Two coupled potential curves

(a) A particle on the line with two internal states has H = −d²/dx² + [[V₁, C], [C, V₂]] (ħ²/2m = 1), with V₁ = x² + x, V₂ = x² − 2x + 2 and C = 2. Enclose its lowest energy E₀.
(b) As in (a), with C = 3.

Bounds are rounded outwards (lower ones down, upper ones up). Gaps and percentages come from the rounded numbers as printed.

(a) Each channel obeys −d²/dx² ≥ W′ − W² with a W of its own. So with Uᵢ = Vᵢ + Wᵢ′ − Wᵢ², H ≥ E if U₁ > E and (U₁ − E)(U₂ − E) ≥ C² everywhere.

The uncoupled oscillators' W₁ = x + 1/2 and W₂ = x − 1 give the constants 3/4 and 2, so E₀ ≥ 11/8 − √((5/8)² + 4) = 11/8 − √281/8 > −0.721.

Take W₁ = W₂ = 3x/4, and E = −7/12. Then
  U₁ − E = 7x²/16 + x + 4/3 = (3/16)(x + 8/3)² + x²/4
  U₂ − E = 7x²/16 − 2x + 10/3
  (U₁ − E)(U₂ − E) − C² = 49x⁴/256 − 7x³/16 + x²/24 + 2x/3 + 4/9 = (x + 2/3)²[(49/256)(x − 38/21)² + 55/288] + (1/16)(x − 25/27)² + 20/729
so E₀ ≥ −7/12 > −0.584.

Upper bound. Put exp(−a(x − bᵢ)²/2) in channel i, with overlap exp(−a(b₁ − b₂)²/4). For a = 1, b₁ = −1/6 and b₂ = 1/3, the channels' energies are 1/2 + 1/2 − 5/36 = 31/36 and 1/2 + 1/2 + 13/9 = 22/9, and their coupling is 2e^(−1/16). So E₀ ≤ 119/72 − √((19/24)² + 4e^(−1/8)) < −0.386.

So −0.584 ≤ E₀ ≤ −0.386, a gap of 23% of the height above the lower adiabatic curve's minimum (0.855). Numerically (uncertified) E₀ ≈ −0.3933. On the same scale the lower bounds −0.721 and −0.584 miss it by 38% and 22%, and the upper by 0.85%.

(b) The uncoupled oscillators' W₁ = x + 1/2 and W₂ = x − 1 give the constants 3/4 and 2, so E₀ ≥ 11/8 − √((5/8)² + 9) = 11/8 − √601/8 > −1.68942.

Take W₁ = W₂ = 4x/5 − 1/20, and E = −7/5. Then
  U₁ − E = 9x²/25 + 27x/25 + 879/400 = (9/25)(x + 3/2)² + 111/80
  U₂ − E = 9x²/25 − 48x/25 + 1679/400
  (U₁ − E)(U₂ − E) − C² = 81x⁴/625 − 189x³/625 + 1143x²/5000 + 3141x/10000 + 35841/160000 = (81/625)(x² − 7x/6 − 2/3)² + (9/40)(x + 1/4)² + 39/256
so E₀ ≥ −7/5 = −1.4.

Take W₁ = 9x/10 + 1/10 and W₂ = 9x/10 − 3/10, and E = −33/25. Then
  U₁ − E = 19x²/100 + 41x/50 + 221/100 = (19/100)(x + 41/19)² + 1259/950
  U₂ − E = 19x²/100 − 73x/50 + 413/100
  (U₁ − E)(U₂ − E) − C² = 361x⁴/10000 − 76x³/625 + 37x²/5000 + 4x/25 + 1273/10000 = (361/10000)(x² − 32x/19 − 3/2)² + (133/10000)(x − 16/19)² + 27849/760000
so E₀ ≥ −33/25 = −1.32.

For a = 9/10, b₁ = −1/10 and b₂ = 3/10, the channels' energies are 9/20 + 5/9 − 9/100 = 206/225 and 9/20 + 5/9 + 149/100 = 1123/450, and their coupling is 3e^(−9/250). So E₀ ≤ 307/180 − √((79/100)² + 9e^(−9/125)) < −1.29425.

So −1.32000 ≤ E₀ ≤ −1.29425, a gap of 3.0% of the height above the lower adiabatic curve's minimum (0.868). Numerically (uncertified) E₀ ≈ −1.294545. On the same scale the lower bounds −1.68942, −1.40000 and −1.32000 miss it by 45%, 12% and 2.9%, and the upper by 0.034%.